The ground-state spin of Fe₇ as a sulfide-bridged vertex-sharing double cubane

Sites 1, 2, 3, 5, 6, 7 are Fe²⁺ (s = 2); site 4 is Fe³⁺ (s = 5/2). H = Σ J Sᵢ·Sⱼ over 12 bonds (model values, cm⁻¹):
J = 100 on 1–4, 2–4, 3–4, 4–5, 4–6, 4–7
J = 50 on 1–2, 1–3, 2–3, 5–6, 5–7, 6–7
Without diagonalizing, which total spin from 1/2 to 29/2 has the least energy E(S)? M is the total Sᶻ.

Bounds are rounded outwards (lower ones down, upper ones up). Differences and the percentage come from the printed bounds.

Lieb–Mattis fails on the loop 1–2–3–1, with its 3 antiferromagnetic bonds. A best collinear state turns 4 down and frustrates 1–2, 1–3, 2–3, 5–6, 5–7, 6–7, for an energy −4200 + 2×1200 = −1800 and |M| = 19/2.

S(A) sums the spins on the sites A, and a ⊗ b → c gives the sizes of two spins and of their sum. In a coupled state Sᵢ acts as gᵢS(A) (projection theorem), with g = 1 at first. Joining A to B adds the energy K times the product S(A)·S(B), where K = Σ J gᵢgⱼ over the bonds between them:
  Align S(1,3) to 4: g = 1/2, inner bonds 50×4 = 200.
  Align S(5,6) to 4: g = 1/2, inner bonds 50×4 = 200.
  S(1,3) with S₂, 4 ⊗ 2 → 5: product (30 − 20 − 6)/2 = 2, K = 2×50×(1/2) = 50, energy 100; g scales by (20 + 2)/30 = 11/15 and 4/15.
  S(5,6) with S₇, 4 ⊗ 2 → 4: product (20 − 20 − 6)/2 = −3, K = 2×50×(1/2) = 50, energy −150; g scales by (20 − 3)/20 = 17/20 and 3/20.
  S(1,2,3) with S(5,6,7), 5 ⊗ 4 → 9: product (90 − 30 − 20)/2 = 20, K = 0, energy 0; g scales by (30 + 20)/90 = 5/9 and 4/9.
  S(1,2,3,5,6,7) with S₄, 9 ⊗ 5/2 → 13/2: product (48.75 − 90 − 8.75)/2 = −25, K = 2×100×(11/54) + 100×(4/27) + 2×100×(17/90) + 100×(1/15) = 100, energy −2500.
So min E ≤ 2×200 + 100 − 150 − 2500 = −2150, with S = 13/2. DMRG finds nothing lower, which leaves E(13/2) ≤ −2150. Any sector with a lower bound above that is out.

Split H − 240M into solvable pieces, whose minima add up to a lower bound. M′ is a piece's own M:
  70 S₄·S(1,2,3,5,6,7) is least at 5/2 ⊗ 12 → 19/2: 70×(−32.5) = −2275
  10 S(1,2,3)² − 120M′ is least at spin 5: 10×30 − 120×5 = −300; likewise S(5,6,7)²
  15 S(1,2,3,4)² − 120M′ is least at spin 7/2: 15×15.75 − 120×(7/2) = −183.75; likewise S(4,5,6,7)²
Bonds in several pieces get their full J: 30 + 20 = 50 on 1–2; 70 + 30 = 100 on 1–4 (and bonds equivalent by symmetry). The pieces' fields total 2×120 = 240 on every site. Subtract the squares' s(s+1) terms, 1162.5. The sum is −2275 − 2×300 − 2×183.75 − 1162.5 = −4405, so at M = S, E(S) ≥ −4405 + 240S. That reaches −2150 at S ≈ 9.40, and excludes S ≥ 19/2.

A moment bound minimizes ⟨H⟩ requiring only ⟨O†O⟩ ≥ 0 for spin polynomials O of a given degree (at degree 3, scalars and vectors on connected sites), and that S² acts as S(S+1) in the moments used. Optimality adds two facts about a sector's lowest state: ⟨[H, Sᵢ·Sⱼ×Sₖ]⟩ = 0, and ⟨[O, [H, O]]⟩ ≥ 0 for O = Σ c Sᵢ·Sⱼ. Certified bounds on E(S) (costs are for S = 15/2), with a dash where one wasn't run:
S | multiplets | degree 1 (3 moments, <0.1 s) ≥ | degree 2 (19, <0.1 s) ≥ | + optimality (19, 0.1 s) ≥ | + degree 3 (62, 0.2 s) ≥ | trial ≤
1/2 | 555 | −1848.4 | – | – | – | –
3/2 | 1020 | −2048.4 | – | – | – | –
5/2 | 1325 | −2212.6 | −1964.2 | – | – | –
7/2 | 1440 | −2349.3 | −2051.9 | – | – | –
9/2 | 1380 | −2460.0 | −2114.4 | – | – | –
11/2 | 1190 | −2545.3 | −2151.9 | −2151.9 | −2150.1 | −2149.9
13/2 | 930 | −2605.3 | −2164.3 | −2164.3 | −2162.6 | −2150.0
15/2 | 660 | −2640.2 | −2151.5 | −2151.5 | −2150.1 | −2149.9
17/2 | 425 | −2649.9 | −2113.3 | −2113.3 | −2112.6 | −2099.9
The spins not listed are already excluded.

Degree 1 removes S = 1/2 and 3/2; degree 2 removes S = 5/2, 7/2, 9/2 and 17/2; optimality removes none; degree 3 removes none. E(13/2) is enclosed to 12.6 cm⁻¹ (0.59% of 2150). The bounds don't decide among S = 11/2, 13/2 and 15/2. The trial energy for S = 15/2 is within 0.1 cm⁻¹ of that for 13/2, and E(15/2) is enclosed to 0.2. The collinear 19/2 is ruled out.